⁷⁰Br in the p3/2–f5/2–p1/2 shell model with a Gaussian force

⁷⁰Br is modelled as seven protons and seven neutrons outside an inert ⁵⁶Ni core, in the finite basis of the orbits 1p3/2, 0f5/2 and 1p1/2 at ε = 0, 0.8 and 1.1 MeV. They interact only through the force v exp(−r₁₂²/b²), for oscillator orbitals of length b, with v = −36, −24, 0 and 0 MeV in triplet-even, singlet-even, triplet-odd and singlet-odd states. Bound the ground-state energy E, the lowest of 69,784 levels.

Bounds are rounded outwards (lower ones down, upper ones up). Gaps come from the printed numbers, and each set of other percentages is rounded to sum to 100%, counting any unlisted rest.

Diagonal elements of the interaction V, in MeV:
p3/2–p3/2, J = 0…3: −1.47, −1.39, −0.47, −2.10
p3/2–f5/2, J = 1…4: −2.56, −1.34, −0.94, −1.25 (T = 0) and 0, −0.16, −0.10, −0.66 (T = 1)
p3/2–p1/2, J = 1, 2: −2.36, −2.10 (T = 0) and 0, −0.94 (T = 1)
f5/2–f5/2, J = 0…5: −1.19, −1.39, −0.48, −0.97, −0.20, −2.03
f5/2–p1/2, J = 2, 3: −0.85, −1.76 (T = 0) and −0.57, −0.08 (T = 1)
p1/2–p1/2, J = 0, 1: −0.74, −1.68
Between J = 0 pairs in p3/2, f5/2, p1/2, V ≈ [−1.47, −0.46, −1.04; −0.46, −1.19, −0.32; −1.04, −0.32, −0.74].

Average over all determinants of protons (p3/2)⁴ (f5/2)³, neutrons (p3/2)⁴ (f5/2)³. Pair counts times means of the unrounded V, isospin 0 then 1, are 10·(−1.8890) + 18·(−0.6356) for p3/2–p3/2, 12·(−1.3429) + 36·(−0.3098) for p3/2–f5/2 and 5.25·(−1.5857) + 9.75·(−0.3604) for f5/2–f5/2. With Σε = 4.8, this centroid gives E ≤ −64.63.

H is the sum over 91 pairs of V + (ε₁ + ε₂)/13, whose lowest eigenvalues, with their (J, T), are at least −3.458 (1, 0), −3.199 (1, 0), −2.463 (2, 0), −2.406 (3, 0), −2.394 (0, 1) and −2.127 (3, 0). So E ≥ 91·(−3.458) ≥ −314.68. By Yang's bound one pair state holds at most 14·12/(2·24) = 7/2 pairs, so filling the multiplets gives E ≥ (21/2)·(−3.458) + (21/2)·(−3.199) + (35/2)·(−2.463) + (49/2)·(−2.406) + (21/2)·(−2.394) + (35/2)·(−2.127) ≥ −234.31.

Minimizing ⟨H⟩ over two-body density matrices that obey necessary conditions gives a lower bound. Coupled to good angular momentum, the matrix has 63 entries. D, Q and G require ⟨O†O⟩ ≥ 0 for O = aa, a†a† and a†a, and T1 and T2 require ⟨O†O + OO†⟩ ≥ 0 for a†a†a† and a†a†a, in blocks labelled by the rank and isospin of O. Where a row's optimum clearly violates a block not yet imposed, one is named.
conditions | blocks, largest size | E ≥ | gap | violated eigenvalue | time
D | 10, 5 | −314.63 | 1606% | G(0, 1): −9.5 | 20 ms
DQ | 20, 5 | −179.60 | 685% | G(0, 1): −3.9 | 30 ms
DG | 22, 8 | −83.24 | 27% | Q(2, 0): −0.15 | 50 ms
DQG | 32, 8 | −82.41 | 21% | T2(5/2, 1/2): −0.12 | 60 ms
+T1 | 45, 22 | −81.73 | 17% | T2(5/2, 1/2): −0.064 | 0.1 s
+T2 | 60, 66 | −80.69 | 9.6% | – | 0.8 s
From above, Hartree–Fock (90 ms) gives −78.94 and diagonalization (69,784 states, 6 s) gives −79.28. So −80.69 ≤ E ≤ −79.28 MeV, with the lower bound from the +T2 row, whose own certificate isn't printed. Gaps to that upper bound are shares of 14.65 MeV, the trial state's gain below the centroid.

In the trial state, the DQG certificate's squares make up its gap of 3.13 MeV (G 93%, Q 4%, D 3%). Of its 12 G blocks, these matter most. Listed, from unrounded values, are the lowest eigenvalue at the DQ optimum, the MeV lost if the block is dropped, its squares' value in the trial state, and the main transitions in its leading square.
block | eigenvalue | loss | value | transitions
(0, 1) | −3.93 | 24 | 0.01 | 49% f5/2→f5/2, 33% p3/2→p3/2, 18% p1/2→p1/2
(1, 1) | −1.73 | 4.4 | 0.63 | 28% f5/2→f5/2, 24% p3/2→p3/2, 22% p1/2→p3/2
(1, 0) | −3.19 | 3.1 | 1.03 | 56% f5/2→f5/2, 23% p1/2→p3/2, 15% p1/2→p1/2
(2, 1) | −3.54 | 0.96 | 0.29 | 33% f5/2→p1/2, 32% p1/2→p3/2, 14% f5/2→f5/2
(3, 0) | −3.16 | 0.86 | 0.43 | 51% f5/2→f5/2, 26% f5/2→p1/2, 21% f5/2→p3/2
(2, 0) | −3.51 | 0.70 | 0.21 | 46% f5/2→p1/2, 34% f5/2→p3/2, 7% f5/2→f5/2
(3, 1) | −1.49 | 0.061 | 0.18 | 47% f5/2→p1/2, 30% f5/2→f5/2, 14% f5/2→p3/2
(4, 0) | −0.68 | 0.034 | 0.12 | 87% f5/2→p3/2, 13% p3/2→f5/2

The orbits' occupations (uncertified), and the number of pairs in the fullest J = 0 isotriplet, with I the total spin:
optimum | p3/2 | f5/2 | p1/2 | pairs | ⟨I²⟩
DQ | 4.48 | 7.52 | 2.00 | 0.76 | −341.2
DQG | 7.06 | 3.51 | 3.44 | 3.10 | 0.02
+T1 | 7.17 | 3.37 | 3.46 | 3.32 | 0.01
+T2 | 7.56 | 2.88 | 3.56 | 3.06 | 1.9
Hartree–Fock | 7.99 | 2.04 | 3.97 | 2.99 | 30.2
diagonalization | 7.94 | 2.15 | 3.91 | 2.97 | 30.0

With ⟨H⟩ ≤ −79.28 added, the last rung proves that the lowest state has, on average, 6.27 to 8.00 nucleons in p3/2, 2.02 to 4.67 in f5/2 and 2.44 to 4.00 in p1/2. So f5/2 holds at least 1.33 fewer than the 6 of simple filling.